Cutting a C₁₄H₁₄ dication with one hexagon into fragments: lower bounds in the extended Hubbard model

The neutral parent is C₁₄H₁₄, with the SMILES [CH2]C([CH2])=C(C=CC=C)c1ccccc1. Its 14 carbons, numbered in that order, have one π orbital each, and the 14 bonds are 1–2–3, 4–5–6–7–8, 9–10–11–12–13–14, 2–4, 4–9 and 9–14. The Hamiltonian is H = −t Σ hᵢⱼ + U Σ nᵢ↑nᵢ↓ + V Σ (nᵢ − 1)(nⱼ − 1), where hᵢⱼ = Σσ (c†ᵢσ cⱼσ + h.c.) hops along a bond. Here t = 1, U = 8 and V = 1 on the bonds, so energies are in units of t.

We bound E₀, the lowest energy of this finite lattice model with 12 π electrons, using interacting pieces of at most six atoms.

Bounds are rounded outwards (lower ones down, upper ones up, after a tiny safety margin that can shift even round values). Gaps and percentages come from the printed numbers.

From above, the best determinant found, with Sᶻ = 1, gives −5.874 and a matrix-product state of bond dimension 200 gives E₀ ≤ −7.927, with a hopping energy of −11.2. For a lower bound, put xᵢ = nᵢ − 1 and qᵢ = xᵢ²/2. Since Σxᵢ = −2, the on-site terms equal 8Σqᵢ − 8, and any multiple μ(Σxᵢ + 2) can be subtracted. If H is cut into pieces, E₀ is at least the sum of their lowest eigenvalues, each taken over all electron numbers N and spins S (Anderson's bound).

Start with the bonds. Each term is shared equally among those of the 14 pieces that contain it. Here μ = −4.2, which leaves a constant of 0.4. Like pieces share a row.

piece | how many | N, S | energy ≥
−h₁₂ + 8q₁ + (8/3)q₂ + 4.2x₁ + 1.4x₂ + x₁x₂ | 2 | 1, 1/2 | −1.136
−h₂₄ + (8/3)(q₂ + q₄) + 1.4(x₂ + x₄) + x₂x₄ | 2 | 2, 0 | −1.334
−h₄₅ + (8/3)q₄ + 4q₅ + 1.4x₄ + 2.1x₅ + x₄x₅ | 3 | 2, 0 | −1.185
−h₅₆ + 4(q₅ + q₆) + 2.1(x₅ + x₆) + x₅x₆ | 6 | 1, 1/2 | −1.101
−h₇₈ + 4q₇ + 8q₈ + 2.1x₇ + 4.2x₈ + x₇x₈ | 1 | 1, 1/2 | −1.152

So E₀ ≥ 0.4 − 2×1.136 − 2×1.334 − 3×1.185 − 6×1.101 − 1.152 = −15.853. The pieces' ground states disagree: ⟨q₅⟩ is 0.134 in {4, 5} but 0.250 in {5, 6} (the symmetry-averaged trial state has 0.134). Moving a little of a term to the piece where it contributes the higher energy raises the sum.

The next table tunes the shares, then adds a free-electron piece that spans the whole graph (its minimum is −Σ|one-electron levels|), and then lets overlapping pieces trade terms Sᵢ·Sⱼ, xᵢxⱼ and longer hops that cancel in the sum. Each entry has its own tuned μ. A piece that lies inside a larger one is dropped. A linking piece is a bond that those rings miss, with its neighbours if that makes at most six.

pieces | how many | atoms in each | equal | tuned | free piece | trades | gap/hopping energy | seconds
bonds | 14 | 2 | −15.21 | −15.07 | −13.27 | −13.27 | 48% | 2.4
stars (an atom and its neighbours) | 11 | 3–4 | −10.58 | −9.61 | −9.61 | −9.58 | 15% | 4.6
connected triples | 17 | 3 | −11.51 | −10.66 | −10.63 | −10.32 | 21% | 5.6
hexagons with linking pieces | 6 | 4–6 | −9.74 | −8.54 | −8.54 | −8.46 | 4.8% | 28
connected sets of four | 23 | 4 | −11.19 | −9.23 | −9.23 | −9.19 | 11% | 16
bonds with all their neighbours | 11 | 4–6 | −10.35 | −8.99 | −8.99 | −8.88 | 8.5% | 28

For the hexagons with linking pieces, the three steps remove 66%, 0% and 4% of the equal shares' gap.

Here is a whole certificate on the hexagons with linking pieces, with the shares from the column “tuned” rounded. Here μ = −2.9, which leaves a constant of −2.2. One piece is left with no terms. A piece's slack is its mean in the trial state less its bound.

piece | copies | N, S | energy ≥ | slack
−(h₁₂ + h₂₃) − 0.75h₂₄ − 0.4(h₄₅ + h₄₉) + 8(q₁ + q₃) + 7.65q₂ + 4q₄ + 1.25q₅ + 1.05q₉ + 2.9(x₁ + x₃) + 2.8x₂ + 1.4x₄ + 0.4x₅ + 0.35x₉ + x₁x₂ + x₂x₃ + 0.75x₂x₄ + 0.55x₄x₅ + 0.45x₄x₉ | 1 | 5, 1/2 | −1.530 | 0.159
−0.15h₂₄ − 0.4h₄₅ − 0.25h₄₉ − 0.2h₅₆ + 0.2q₂ + 2.15q₄ + 3q₅ + 1.15q₆ + 0.5q₉ + 0.05x₂ + 0.75x₄ + 1.15x₅ + 0.5x₆ + 0.15x₉ + 0.15(x₂x₄ + x₄x₉) + 0.3x₄x₅ + 0.65x₅x₆ | 1 | 4, 0 | −0.532 | 0.123
−0.1h₂₄ − 0.2h₄₅ − 0.35h₄₉ − 0.15(h₉,₁₀ + h₉,₁₄) + 0.15q₂ + 1.85q₄ + 0.55q₅ + 2.7q₉ + 0.5(q₁₀ + q₁₄) + 0.05x₂ + 0.75x₄ + 0.2x₅ + 1.15x₉ + 0.25(x₁₀ + x₁₄) + 0.1x₂x₄ + 0.15x₄x₅ + 0.4x₄x₉ + 0.5(x₉x₁₀ + x₉x₁₄) | 1 | 5, 1/2 | −0.551 | 0.150
−0.8h₅₆ − (h₆₇ + h₇₈) + 3.2q₅ + 6.85q₆ + 8(q₇ + q₈) + 1.15x₅ + 2.4x₆ + 2.9(x₇ + x₈) + 0.35x₅x₆ + x₆x₇ + x₇x₈ | 1 | 4, 0 | −1.277 | 0.082
−0.85(h₉,₁₀ + h₉,₁₄) − (h₁₀,₁₁ + h₁₁,₁₂ + h₁₂,₁₃ + h₁₃,₁₄) + 3.75q₉ + 7.5(q₁₀ + q₁₄) + 8(q₁₁ + q₁₂ + q₁₃) + 1.25x₉ + 2.65(x₁₀ + x₁₄) + 2.9(x₁₁ + x₁₂ + x₁₃) + 0.5(x₉x₁₀ + x₉x₁₄) + x₁₀x₁₁ + x₁₁x₁₂ + x₁₂x₁₃ + x₁₃x₁₄ | 1 | 5, 1/2 | −2.471 | 0.120

So E₀ ≥ −2.2 − 1.530 − 0.532 − 0.551 − 1.277 − 2.471 = −8.561. The slacks add up to 0.634, which is this certificate's gap, and 25% of that lies in the piece on {1, 2, 3, 4, 5, 9}. The best entry in the table of all the cuts gives −8.46 ≤ E₀ ≤ −7.927.